Onsager's bound for 53 ions in an anisotropic harmonic trap

53 classical point ions move in three dimensions: 25 of kind A (charge q = 1), 25 of kind B (charge q = 3) and 3 of kind C (charge q = 8). A pair at distance r has the energy qq′/r, and the trap gives each particle q(x² + 9y² + 9z²)/2. Enclose the lowest energy E₀.

Bounds are rounded outwards (lower ones down, upper ones up), and the balanced spring constants down. Gaps come from the printed bounds, and shares of the gap are rounded so that they add up.

Onsager's idea is to smear each charge over a ball of radius a. By Newton's theorem that can only lower the repulsions, and it adds the self-energy 3q²/(5a). The result is a charged fluid, whose energy is convex in its density, so it can't lie below the fluid's equilibrium.

The fluid. A uniform ellipsoid with charge Q = 124 cancels the trap if its semi-axes have the product 3Q/19 = 372/19 and its depolarizing factors are 1/19, 9/19 and 9/19. The semi-axes X, Y, Z = 8.10742, 1.55401, 1.55401 balance spring constants of 0.99999, 8.99997, 8.99997, just below the true ones, which keeps the bound valid. Its energy is 0.9Q² R_F(X², Y², Z²) = 13838.4 × 0.29354618 ≈ 4062.209, with Carlson's elliptic integral.

Smearing also raises a particle's trap energy by (19/10)qa². The two costs are least at a³ = (3/19)q, when the ball has the fluid's density, and then total 0.9q²/a. The table uses the unrounded a.
kind | a | cost each | cost in all
A | 0.5405 | 1.66515 | 41.629
B | 0.7795 | 10.39095 | 259.774
C | 1.081 | 53.28479 | 159.854
Subtracting 461.257 gives E₀ ≥ 3600.95.

The best of 300 numerical descents gives 3600.95 ≤ E₀ ≤ 3607.46. Smearing adds 16.18 to each of its second moments Σqx², which the table compares with the fluid's.
axis | fluid's edge | farthest particle | fluid's moment | crystal's | smeared crystal's
x | 8.11 | 7.56 | 1630 | 1612 | 1628
y | 1.55 | 1.19 | 59.89 | 44.10 | 60.28
z | 1.55 | 1.20 | 59.89 | 44.03 | 60.21

Overlapping balls account for 10.2% of the gap (uncertified, from unrounded values): 13 AA pairs within 1.08, the closest at 0.90 (0.1%); 73 AB pairs within 1.32, the closest at 1.06 (3.1%); 12 AC pairs within 1.62, the closest at 1.36 (1.0%); 46 BB pairs within 1.56, the closest at 1.25 (4.1%) and 18 BC pairs within 1.86, the closest at 1.59 (1.9%). The rest is the smeared crystal's energy above the fluid's. Relative to the correlation energy, 454.7, by which the crystal undercuts the 4062.209 of the fluid, the gap is 1.4%. Other shapes, each at its best size, do no better:
smearing | lower bound | gap
hollow spheres | 3577.9 | 6.5%
Gaussian clouds | 3585.3 | 4.9%
balls of one radius, 0.826 | 3580.3 | 6.0%

By the virial theorem the trap holds a third of E₀, so in any ground state its energy is between 1200.31 and 1202.49.